A local average in the lattice gas with at most two particles to a bond on the square-centred square–octagon lattice

The infinite square-centred square–octagon lattice has sites A to E in each cell (x,y). The bonds are A–B, A–C, A–D, A–E(0,−1), B–C, B–D(−1,0), B–E, C–D, C–E, D–E and their translates, where a bare letter means cell 0. Each site holds n = 0 to 2 particles, and cᵢⱼ is 1 if nᵢ + nⱼ > 2 and otherwise 0. The Boltzmann weight has a factor (1 − cᵢⱼ) for each bond. Bound ⟨nᵢ⟩ on site D, averaged over the lattice's symmetries, in any periodic Gibbs state.

Bounds are rounded outwards (lower ones down, upper ones up), and the gaps between them come from the printed numbers.

Averaging over lattice symmetries keeps a state Gibbs. In a Gibbs state any finite set of free sites has Boltzmann probabilities given its boundary (the Dobrushin–Lanford–Ruelle equations), but the boundary's distribution is unknown. So any quantity's average lies between its least and greatest conditional mean, and terms that average to zero by symmetry may be added to it first. The tables give these conditional means, with one boundary state for each distinct row of means, and in each ⟨X⟩ is the wanted average. Boundary states that break an exclusion, or leave the free sites no allowed state, cannot occur and are left out.

Let site 0 = A be free, with the boundary 1 = B, 2 = C, 3 = D, 4 = E(0,−1). Take X = n₀ and Y = (n₁ + n₃)/2. By symmetry ⟨X⟩ = ⟨Y⟩.
boundary | odds 0:1:2 | X | Y | X − (X − Y) | X − (1/3)(X − Y)
0000 | 1:1:1 | 1 | 0 | 0 | 2/3
0001 | 1:1:0 | 1/2 | 0 | 0 | 0.333
0002 | 1:0:0 | 0 | 0 | 0 | 0
0010 | 1:1:0 | 1/2 | 1/2 | 0.500 | 0.500
0012 | 1:0:0 | 0 | 1/2 | 0.500 | 0.167
0020 | 1:0:0 | 0 | 1 | 1.000 | 0.333
1010 | 1:1:0 | 1/2 | 1 | 1.000 | 2/3
1020 | 1:0:0 | 0 | 3/2 | 1.500 | 0.500
2020 | 1:0:0 | 0 | 2 | 2.000 | 2/3
X − (X − Y) is least at 0000, 0001 and 0002, so ⟨X⟩ ≥ 0. X − (1/3)(X − Y) is greatest at 0000, 1010 and 2020, so ⟨X⟩ ≤ 2/3.

Let sites 0 = A and 1 = C be free, with the boundary 2 = B, 3 = D, 4 = E(0,−1), 5 = E. Take X = n₀, Y = (n₂ + n₃ + n₄ + n₅)/4, V = n₀² and W = n₅². By symmetry ⟨X⟩ = ⟨Y⟩ and ⟨V⟩ = ⟨W⟩.
boundary | odds 00:01:02:10:11:20 | X | Y | V | W | X − (16/25)(X − Y) + (2/25)(V − W) | X − (9/26)(X − Y) + (2/23)(V − W)
0000 | 1:1:1:1:1:1 | 2/3 | 0 | 1 | 0 | 8/25 | 0.523
0001 | 1:1:0:1:1:1 | 4/5 | 1/4 | 6/5 | 1 | 0.464 | 0.627
0002 | 1:0:0:1:0:1 | 1 | 1/2 | 5/3 | 4 | 0.493 | 0.624
0010 | 1:1:1:1:1:0 | 2/5 | 1/4 | 2/5 | 0 | 0.336 | 0.383
0011 | 1:1:0:1:1:0 | 1/2 | 1/2 | 1/2 | 1 | 0.460 | 0.457
0012 | 1:0:0:1:0:0 | 1/2 | 3/4 | 1/2 | 4 | 0.380 | 0.282
0020 | 1:1:1:0:0:0 | 0 | 1/2 | 0 | 0 | 8/25 | 0.173
0021 | 1:1:0:0:0:0 | 0 | 3/4 | 0 | 1 | 0.400 | 0.173
0022 | 1:0:0:0:0:0 | 0 | 1 | 0 | 4 | 8/25 | −0.002
0100 | 1:1:0:1:1:0 | 1/2 | 1/4 | 1/2 | 0 | 0.380 | 0.457
0110 | 1:1:0:1:1:0 | 1/2 | 1/2 | 1/2 | 0 | 0.540 | 0.543
0111 | 1:1:0:1:1:0 | 1/2 | 3/4 | 1/2 | 1 | 0.620 | 0.543
0120 | 1:1:0:0:0:0 | 0 | 3/4 | 0 | 0 | 0.480 | 0.260
0121 | 1:1:0:0:0:0 | 0 | 1 | 0 | 1 | 0.560 | 0.259
0220 | 1:0:0:0:0:0 | 0 | 1 | 0 | 0 | 0.640 | 0.346
1110 | 1:1:0:1:1:0 | 1/2 | 3/4 | 1/2 | 0 | 0.700 | 1507/2392
1111 | 1:1:0:1:1:0 | 1/2 | 1 | 1/2 | 1 | 0.780 | 0.630
1121 | 1:1:0:0:0:0 | 0 | 5/4 | 0 | 1 | 0.720 | 0.346
1220 | 1:0:0:0:0:0 | 0 | 5/4 | 0 | 0 | 0.800 | 0.433
2220 | 1:0:0:0:0:0 | 0 | 3/2 | 0 | 0 | 0.960 | 0.519
X − (16/25)(X − Y) + (2/25)(V − W) is least at 0000, 0020 and 0022, so ⟨X⟩ ≥ 8/25. X − (9/26)(X − Y) + (2/23)(V − W) is greatest at 1110, so ⟨X⟩ ≤ 1507/2392.

Let sites 0 = A and 1 = B be free, with the boundary 2 = C, 3 = D, 4 = E(0,−1), 5 = D(−1,0), 6 = E. Take X = (n₀ + n₁)/2 and Y = (n₃ + n₆)/2. By symmetry ⟨X⟩ = ⟨Y⟩.
boundary | odds 00:01:02:10:11:20 | X | Y | X − (X − Y) | X − (1/6)(X − Y)
00000 | 1:1:1:1:1:1 | 2/3 | 0 | 0 | 0.556
00001 | 1:1:0:1:1:1 | 3/5 | 1/2 | 0.500 | 7/12
00002 | 1:0:0:1:0:1 | 1/2 | 1 | 1.000 | 7/12
00010 | 1:1:0:1:1:1 | 3/5 | 0 | 0 | 0.500
00020 | 1:0:0:1:0:1 | 1/2 | 0 | 0 | 0.417
00021 | 1:0:0:1:0:1 | 1/2 | 1/2 | 0.500 | 0.500
00102 | 1:0:0:1:0:0 | 1/4 | 1 | 1.000 | 0.375
00120 | 1:0:0:1:0:0 | 1/4 | 0 | 0 | 0.208
00121 | 1:0:0:1:0:0 | 1/4 | 1/2 | 0.500 | 0.292
00202 | 1:0:0:0:0:0 | 0 | 1 | 1.000 | 0.167
00220 | 1:0:0:0:0:0 | 0 | 0 | 0 | 0
00221 | 1:0:0:0:0:0 | 0 | 1/2 | 0.500 | 0.083
X − (X − Y) is least at 00000, 00010 and three other rows, so ⟨X⟩ ≥ 0. X − (1/6)(X − Y) is greatest at 00001 and 00002, so ⟨X⟩ ≤ 7/12.

Using every such identity gives a linear program for the boundary states' probabilities. Each row below adds one set of free sites, which replaces any that it contains. Gaps are relative to |⟨nᵢ⟩|, which is 0.494 at the last row's midpoint.
region added | unknowns | ⟨nᵢ⟩ ≥ | ⟨nᵢ⟩ ≤ | gap | time
each single site | 39 | 0.428 | 0.556 | 26% | 0.01 s
A, C | 30 | 0.484 | 0.535 | 10% | <0.01 s
A, B | 87 | 0.485 | 0.504 | 3.8% | 0.02 s
E(0,−1), A | 152 | 0.486 | 0.502 | 3.2% | 0.03 s
A, C, E | 158 | 0.488 | 0.502 | 2.8% | 0.03 s
A, B, C | 131 | 0.488 | 0.502 | 2.8% | 0.03 s
A, B, C, D | 119 | 0.489 | 0.502 | 2.6% | 0.03 s
A, B, C, D, E | 86 | 0.489 | 0.502 | 2.6% | 0.01 s
A, B, C, D, E, A(0,1) | 216 | 0.4915 | 0.4963 | 0.97% | 0.2 s
A, B, C, D, E, A(0,1), C(0,1) | 216 | 0.4916 | 0.4963 | 0.95% | 0.5 s

In row 8, the range is [0.000, 0.535] from one region and its own symmetries alone, [0.487, 0.504] with identities between single sites and [0.487, 0.503] with those between pairs. The largest shifts, in total variation, that each neighbour alone can cause in a site's distribution sum to as much as 4×2/3 ≈ 2.67, so Dobrushin's criterion does not apply. With an added weight w^(nᵢ) for each site, row 8 gives [0.441, 0.452] at w = 4/5, [0.460, 0.472] at w = 7/8, [0.518, 0.532] at w = 8/7 and [0.538, 0.553] at w = 5/4.